Conserved strings in a cluster–Ising model on a triangle with a tail

Each site has a spin ½ with Pauli matrices X, Y, Z, and a string is a product of these. Find the lowest eigenvalue E₀, and the next, of
  (a) H = −2X₁Z₂Z₃ − 2Z₁X₂Z₃ − 2Z₁Z₂X₃Z₄ − 2Z₃X₄ − Y₁Y₂ − Y₁Y₃ − Y₂Y₃ − Y₃Y₄
  (b) H = −3X₁Z₂Z₃ − 3Z₁X₂Z₃ − 3Z₁Z₂X₃Z₄ − 3Z₃X₄ + 2Y₁Y₂ + 2Y₁Y₃ + 2Y₂Y₃ + 2Y₃Y₄
  (c) H = −X₁Z₂Z₃ − Z₁X₂Z₃ − Z₁Z₂X₃Z₄ − Z₃X₄ − Y₁Y₂ + Y₁Y₃ + Y₂Y₃ + Y₃Y₄
  (d) H = −X₁Z₂Z₃ − Z₁X₂Z₃ − 2Z₁Z₂X₃Z₄ − 2Z₃X₄ + 3Y₁Y₂ + 2Y₁Y₃ + 2Y₂Y₃ + 3Y₃Y₄

Lower bounds are rounded down. Percentages come from the rounded numbers as printed.

(a) A sum Σ aP of mutually anticommuting strings squares to Σ a², so it is at least −√(Σ a²). Splitting the terms into such groups,
  −2X₁Z₂Z₃ − Y₃Y₄ ≥ −√(4 + 1) = −√5
  −Y₂Y₃ − 2Z₃X₄ ≥ −√(1 + 4) = −√5
  −Y₁Y₂ − 2Z₁X₂Z₃ − Y₁Y₃ − 2Z₁Z₂X₃Z₄ ≥ −6 (term by term)
and E₀ ≥ −6 − 2√5 ≥ −10.4722.

The independent strings q₁ = Y₁Y₂ and q₂ = Z₁Z₂X₃Z₄ commute with each other and with every term, so each can be set to ±1. Since Z₁X₂Z₃ = q₁·X₁Z₂Z₃, Y₂Y₃ = q₁·Y₁Y₃, Z₁Z₂X₃Z₄ = q₂, Y₁Y₂ = q₁,
  H = −2q₂ − q₁ + (−2 − 2q₁)X₁Z₂Z₃ − Y₃Y₄ − 2Z₃X₄ + (−1 − q₁)Y₁Y₃.
Here X₁Z₂Z₃ and Y₃Y₄ anticommute, and Z₃X₄ and Y₁Y₃ anticommute, while the two groups commute. In a sector both groups and their product are traceless, so each gives a square root with either sign.

Each row is a sector. Its lowest level is the constant, if any, minus the length of each vector of coefficients.
q₁ q₂ | constant | coefficients of X₁Z₂Z₃, Y₃Y₄ | coefficients of Z₃X₄, Y₁Y₃ | lowest level
+ + | −3 | (−4, −1) | (−2, −2) | −3 − 2√2 − √17 ≈ −9.952
+ − | 1 | (−4, −1) | (−2, −2) | 1 − 2√2 − √17 ≈ −5.952
− + | −1 | (0, −1) | (−2, 0) | −4
− − | 3 | (0, −1) | (−2, 0) | 0

Each choice of the q's and of the roots' signs holds one state. So E₀ = −3 − 2√2 − √17 ≈ −9.9515, with one state. The next level is 1 − 2√2 − √17, and the gap is 4. The first bound was 5.2% too low.

(b) Grouping the terms,
  −3X₁Z₂Z₃ + 2Y₃Y₄ ≥ −√(9 + 4) = −√13
  2Y₂Y₃ − 3Z₃X₄ ≥ −√(4 + 9) = −√13
  2Y₁Y₂ − 3Z₁X₂Z₃ + 2Y₁Y₃ − 3Z₁Z₂X₃Z₄ ≥ −10 (term by term)
and E₀ ≥ −10 − 2√13 ≥ −17.2112.

As before,
  H = −3q₂ + 2q₁ + (−3 − 3q₁)X₁Z₂Z₃ + 2Y₃Y₄ − 3Z₃X₄ + (2 + 2q₁)Y₁Y₃.

q₁ q₂ | constant | coefficients of X₁Z₂Z₃, Y₃Y₄ | coefficients of Z₃X₄, Y₁Y₃ | lowest level
+ + | −1 | (−6, 2) | (−3, 4) | −6 − 2√10 ≈ −12.325
+ − | 5 | (−6, 2) | (−3, 4) | −2√10 ≈ −6.325
− + | −5 | (0, 2) | (−3, 0) | −10
− − | 1 | (0, 2) | (−3, 0) | −4

Each choice of the q's and of the roots' signs holds one state. So E₀ = −6 − 2√10 ≈ −12.3246, with one state. The next level is −10, and the gap is −4 + 2√10 ≈ 2.3246. The first bound was 40% too low.

(c) Grouping the terms,
  −X₁Z₂Z₃ + Y₃Y₄ ≥ −√(1 + 1) = −√2
  Y₂Y₃ − Z₃X₄ ≥ −√(1 + 1) = −√2
  −Y₁Y₂ − Z₁X₂Z₃ + Y₁Y₃ − Z₁Z₂X₃Z₄ ≥ −4 (term by term)
and E₀ ≥ −4 − 2√2 ≥ −6.8285.

As before,
  H = −q₂ − q₁ + (−1 − q₁)X₁Z₂Z₃ + Y₃Y₄ − Z₃X₄ + (1 + q₁)Y₁Y₃.

q₁ q₂ | constant | coefficients of X₁Z₂Z₃, Y₃Y₄ | coefficients of Z₃X₄, Y₁Y₃ | lowest level
+ + | −2 | (−2, 1) | (−1, 2) | −2 − 2√5 ≈ −6.472
+ − | 0 | (−2, 1) | (−1, 2) | −2√5 ≈ −4.472
− + | 0 | (0, 1) | (−1, 0) | −2
− − | 2 | (0, 1) | (−1, 0) | 0

Each choice of the q's and of the roots' signs holds one state. So E₀ = −2 − 2√5 ≈ −6.4721, with one state. The next level is −2√5, and the gap is 2. The first bound was 5.5% too low.

(d) Grouping the terms,
  −X₁Z₂Z₃ + 3Y₃Y₄ ≥ −√(1 + 9) = −√10
  2Y₂Y₃ − 2Z₃X₄ ≥ −√(4 + 4) = −2√2
  3Y₁Y₂ − Z₁X₂Z₃ + 2Y₁Y₃ − 2Z₁Z₂X₃Z₄ ≥ −8 (term by term)
and E₀ ≥ −8 − 2√2 − √10 ≥ −13.9908.

As before,
  H = −2q₂ + 3q₁ + (−1 − q₁)X₁Z₂Z₃ + 3Y₃Y₄ − 2Z₃X₄ + (2 + 2q₁)Y₁Y₃.

q₁ q₂ | constant | coefficients of X₁Z₂Z₃, Y₃Y₄ | coefficients of Z₃X₄, Y₁Y₃ | lowest level
+ + | 1 | (−2, 3) | (−2, 4) | 1 − 2√5 − √13 ≈ −7.078
+ − | 5 | (−2, 3) | (−2, 4) | 5 − 2√5 − √13 ≈ −3.078
− + | −5 | (0, 3) | (−2, 0) | −10
− − | −1 | (0, 3) | (−2, 0) | −6

Each choice of the q's and of the roots' signs holds one state. So E₀ = −10, with one state. The next level is 1 − 2√5 − √13, and the gap is 11 − 2√5 − √13 ≈ 2.9223. The first bound was 40% too low.